Freezing one spin at a time: a lower bound for the dication of 9,10-anthraquinodimethane in the Hubbard model

The neutral parent is C₁₆H₁₂, with the SMILES C=C1C2=CC=CC=C2C(=C)C2=CC=CC=C12. Its 16 carbons, numbered in that order, have one π orbital each, and the 18 bonds are 1–2–…–10, 11–12–13–14–15–16, 2–16, 3–8, 9–11 and 11–16. The Hamiltonian is H = −t Σ hᵢⱼ + U Σ nᵢ↑nᵢ↓, where hᵢⱼ = Σσ (c†ᵢσ cⱼσ + h.c.) hops along a bond. Here t = 1 and U = 2, so energies are in units of t.

We bound E₀, the lowest energy of this finite lattice model with 14 π electrons, from below using only 16×16 matrices.

Bounds are rounded outwards (lower ones down, upper ones up), unless marked “about”. Gaps and percentages come from the printed numbers.

The Hückel levels are ±2.499, ±2, ±1.662, ±1.496, ±1 (twice), ±0.757 and ±0.425, so 14 free electrons close a shell below a gap of 0.332. Minimizing the one-body part and the interaction separately gives about −20.83. From above, the best determinant found, which breaks spin symmetry with |n↑ − n↓| up to 0.50, gives −14.633 and a matrix-product state of bond dimension 200 gives E₀ ≤ −15.526, a correlation energy of 0.893.

Every multiplet has a state with seven electrons of each spin. Write H = H↑ + H↓, where H↑ has the up spins' one-body terms and half of the interaction. The down electrons don't move in H↑ (a Falicov–Kimball model), so its minimum is found by freezing them on seven atoms, raising those by 1, and filling the lowest seven levels. H↓ has the same minimum. There are 11,440 patterns, in 2,895 symmetry classes, and all were bounded in interval arithmetic in 0.4 s. These are the lowest eight and the highest two. A bond is cut if just one of its ends holds a frozen electron.

frozen on | equivalent patterns | bonds cut | moving electrons there | energy ≥
{1, 5, 7, 9, 10, 12, 14} | 2 | 11 | 1.68 | −8.2064
{1, 3, 5, 7, 9, 10, 12} | 4 | 12 | 1.69 | −8.2014
{1, 3, 7, 9, 10, 12, 14} | 4 | 12 | 1.69 | −8.1983
{1, 3, 5, 7, 10, 12, 14} | 4 | 13 | 1.70 | −8.1949
{1, 2, 4, 6, 8, 10, 13} | 4 | 12 | 1.71 | −8.1936
{1, 2, 4, 6, 10, 11, 13} | 4 | 12 | 1.72 | −8.1925
{1, 2, 4, 8, 10, 11, 15} | 2 | 13 | 1.71 | −8.1912
{1, 2, 4, 6, 8, 10, 11} | 4 | 13 | 1.73 | −8.1904
{4, 5, 6, 7, 12, 13, 14} | 4 | 4 | 2.32 | −7.4835
{4, 5, 6, 7, 11, 12, 13} | 4 | 5 | 2.33 | −7.4773

With {1, 5, 7, 9, 10, 12, 14} frozen, the filled levels are −2.316, −1.757, −1.271, −1.052, −0.820, −0.618 and −0.373, and the next is 0.339. Before rounding, the filled levels add up to the table's first energy, so E₀ ≥ 2×(−8.2064) = −16.4128. That closes 83% of the distance from −20.83 to the upper bound and leaves 99% of the correlation energy.

Nothing yet makes the frozen and the moving electrons share one density, as the two spins do at Sᶻ = 0 in any multiplet. Adding Σ wᵢ(nᵢ↑ − nᵢ↓) to H↑ and subtracting it from H↓ leaves H unchanged, and keeps the halves mirror images. A moving electron now pays wᵢ and a frozen one −wᵢ. The table gives mean densities per spin and atom for the pattern above, each rounded on its own, and tuned values of w, with w₁ = 0.

equivalent atoms | frozen | moving | trial state | w
1, 10 | 1 | 0.11 | 0.33 | 0
2, 9 | 1/2 | 0.45 | 0.42 | 0.16
3, 8, 11, 16 | 0 | 0.53 | 0.45 | 0.18
4, 7, 12, 15 | 1/2 | 0.46 | 0.47 | 0.16
5, 6, 13, 14 | 1/2 | 0.48 | 0.46 | 0.16

lowest patterns now | bonds cut | filled levels' sum ≥ | Σw over the pattern | energy ≥
{2, 4, 5, 7, 8, 11, 15} | 13 | −6.8421 | 1.16 | −8.0021
{1, 2, 4, 6, 8, 11, 15} | 14 | −7.0019 | 1 | −8.0019
{3, 5, 7, 9, 10, 12, 14} | 13 | −7.0169 | 0.98 | −7.9969
{2, 4, 5, 7, 8, 11, 13} | 13 | −6.8369 | 1.16 | −7.9969
{1, 2, 4, 6, 8, 11, 13} | 14 | −6.9969 | 1 | −7.9969
{3, 5, 6, 8, 11, 13, 15} | 13 | −6.8142 | 1.18 | −7.9942

So E₀ ≥ 2×(−8.0021) = −16.0042, and the gap shrinks by 46%, to 54% of the correlation energy. For other U and electron numbers N the same steps give:

U | N | a lowest pattern at w = 0 | bonds cut | E₀ ≥ | with tuned w | E₀ ≤ (determinant)
−4 | 14 | {2, 4, 6, 8, 11, 13, 15} | 17 | −39.173 | −39.003 | −35.902
0.5 | 14 | {1, 2, 6, 8, 10, 11, 13} | 13 | −19.523 | −19.359 | −19.248
4 | 14 | {1, 5, 7, 9, 10, 12, 14} | 11 | −13.797 | −13.236 | −9.926
8 | 14 | {1, 5, 7, 9, 10, 12, 14} | 11 | −11.128 | −10.452 | −6.495
16 | 14 | {1, 5, 7, 9, 10, 12, 14} | 11 | −9.169 | −8.587 | −4.970
2 | 12 | {1, 2, 4, 5, 7, 10} | 7 | −16.713 | −16.113 | −14.692
2 | 16 | {2, 4, 6, 8, 10, 11, 13, 15} | 18 | −15.446 | −15.446 | −13.711